Casimir inequalities for a spin-½ Heisenberg strip with three sites, one triangle and one square per cell

Each cell n ∈ ℤ has spins aₙ, bₙ and cₙ of length ½ (ħ = 1), and

H = Σₙ [aₙ·bₙ + bₙ·cₙ + aₙ·cₙ + 2 (bₙ·aₙ₊₁ + cₙ·bₙ₊₁)].

Bound the ground-state energy per cell, e, in exact rationals by adding angular momenta.

Bounds and percentage ranges are rounded outwards (lower ends down, upper ends up). The gap and percentages come from the printed bounds.

Averaged over n, let x = ⟨aₙ·bₙ + bₙ·cₙ⟩/2, y = ⟨aₙ·cₙ⟩ and z = ⟨bₙ·aₙ₊₁ + cₙ·bₙ₊₁⟩/2, so that e = 2x + y + 4z. A block here is two groups of spins, with one coupling inside each and one between them. The pairs in a group of total length A add up to [A(A + 1) − Σs(s + 1)]/2, and groups of lengths A ≥ B have a scalar product in [−B(A + 1), AB]. A block's lowest level, averaged over its images under the lattice's symmetries, is a linear inequality on the means, and a linear program combines these.

Single bonds give x ≥ −3/4, y ≥ −3/4 and z ≥ −3/4, so e ≥ −3/2 − 3/4 − 3 = −21/4 = −5.25.

Blocks of three spins:
- (a₁ + b₁ + c₁)² ≥ 3/4 (spin ½ or more) puts its three pairs' sum at or above (3/4 − 3×3/4)/2, so 2x + y ≥ −3/4 (the last optimum had −9/4).
- b₂·(c₁ + a₃) ≥ −½×(1 + 1), so z ≥ −1/2 (was −3/4).
Then e = (2x + y) + 4z ≥ −3/4 − 2 = −11/4 = −2.75. An optimal point is x = −1/8, y = −1/2, z = −1/2. Such blocks of four, five or six gain nothing in x, y and z alone.

Bring in the uncoupled p = ⟨cₙ·aₙ₊₁⟩, q = ⟨aₙ·aₙ₊₁ + cₙ·cₙ₊₁⟩/2 and r = ⟨cₙ·aₙ₊₂⟩, which must cancel in the end:
- With c₁ + a₂ + c₂ + a₃ of length 0, 1 or 2, 4 b₂·(c₁ + a₂ + c₂ + a₃) + c₁·a₂ + c₁·c₂ + c₁·a₃ + a₂·c₂ + a₂·a₃ + c₂·a₃ is at least 0 − 3/2 = −3/2, −4 − 1/2 = −9/2 or −6 + 3/2 = −9/2, so 8x + y + 8z + 2p + 2q + r ≥ −9/2.
- c₁·(a₁ + b₂) ≥ −½×(1 + 1), so y + z ≥ −1.
- With a₁ + c₁ of length 0 or 1, −2 a₂·(a₁ + c₁) + a₁·c₁ is at least 0 − 3/4 = −3/4 or −1 + 1/4 = −3/4, so y − 2p − 2q ≥ −3/4.
- c₁·a₃ ≤ ½×½, so r ≤ 1/4.
Then e = (1/4)(8x + y + 8z + 2p + 2q + r) + (1/2)(y + z) + (1/4)(y − 2p − 2q) + (3/2)z − (1/4)r ≥ −9/8 − 1/2 − 3/16 − 3/4 − 1/16 = −21/8 = −2.625. An optimal point is x = −1/16, y = −1/2, z = −1/2, p = 1/8, q = 0, r = 1/4.

All two-group blocks of up to six among seven consecutive spins (ordered a₁, b₁, c₁, a₂, …), with 12 unknowns, stay at −21/8. The uncoupled p, q and r were picked with hindsight, by trying subsets of the means in this program's certificate.

From above, take products of blocks in which two groups at full length are coupled to their least total spin. The projection theorem gives the moments, and a bond between blocks has their product. Periods of 1, 2 and 3 cells were searched.
- Single spins, repeated every cell: point a₁, c₁ up and b₁ down. Then x = −1/4, y = 1/4 and z = −1/4, so e ≤ −5/4 = −1.25.
- Pairs, repeated every three cells: couple b₁ with a₂ to a singlet, so that ⟨b₁·a₂⟩ = −3/4; likewise c₁ with b₂; likewise c₂ with b₃; likewise a₃ with c₃; point a₁ up. Then x = 0, y = (2×0 − 3/4)/3 = −1/4 and z = (−3×3/4 + 3×0)/6 = −3/8, so e ≤ −7/4 = −1.75.
- Up to five spins, repeated every cell: couple c₁ + a₃ (spin 1) with b₂ to total spin ½, pointing up, so that, for example, ⟨c₁·b₂⟩ = −1/2, ⟨cᶻ₁⟩ = 1/3 and ⟨bᶻ₂⟩ = −1/6. Then x = −1/18, y = 1/9 and z = −1/2, so e ≤ −2.

Numerically, weighted clusters of 13 spins certify e ≥ −2.403 (0.9 s for the best cluster tried), and a matrix-product state of bond dimension 32 certifies e ≤ −2.342 (1 s). The gap between the rational bounds −21/8 and −2 is 0.625, about 27% of |e| ≈ 2.342. By the numerical bounds, the rational lower bound's own error is 35 to 46% of that gap.

The matrix-product state has x = −0.084, y = −0.292, z = −0.471, p = 0.080, q = 0.036 and r = 0.225 (uncertified). Its excess over −21/8 is the sum of each inequality's slack times its multiplier:

inequality | slack | multiplier | product
8x + y + 8z + 2p + 2q + r ≥ −9/2 | 0.225 | 1/4 | 0.056
y + z ≥ −1 | 0.237 | 1/2 | 0.119
y − 2p − 2q ≥ −3/4 | 0.226 | 1/4 | 0.057
z ≥ −1/2 | 0.029 | 3/2 | 0.044
r ≤ 1/4 | 0.025 | 1/4 | 0.006

These products, from the rounded means, add up to 0.282.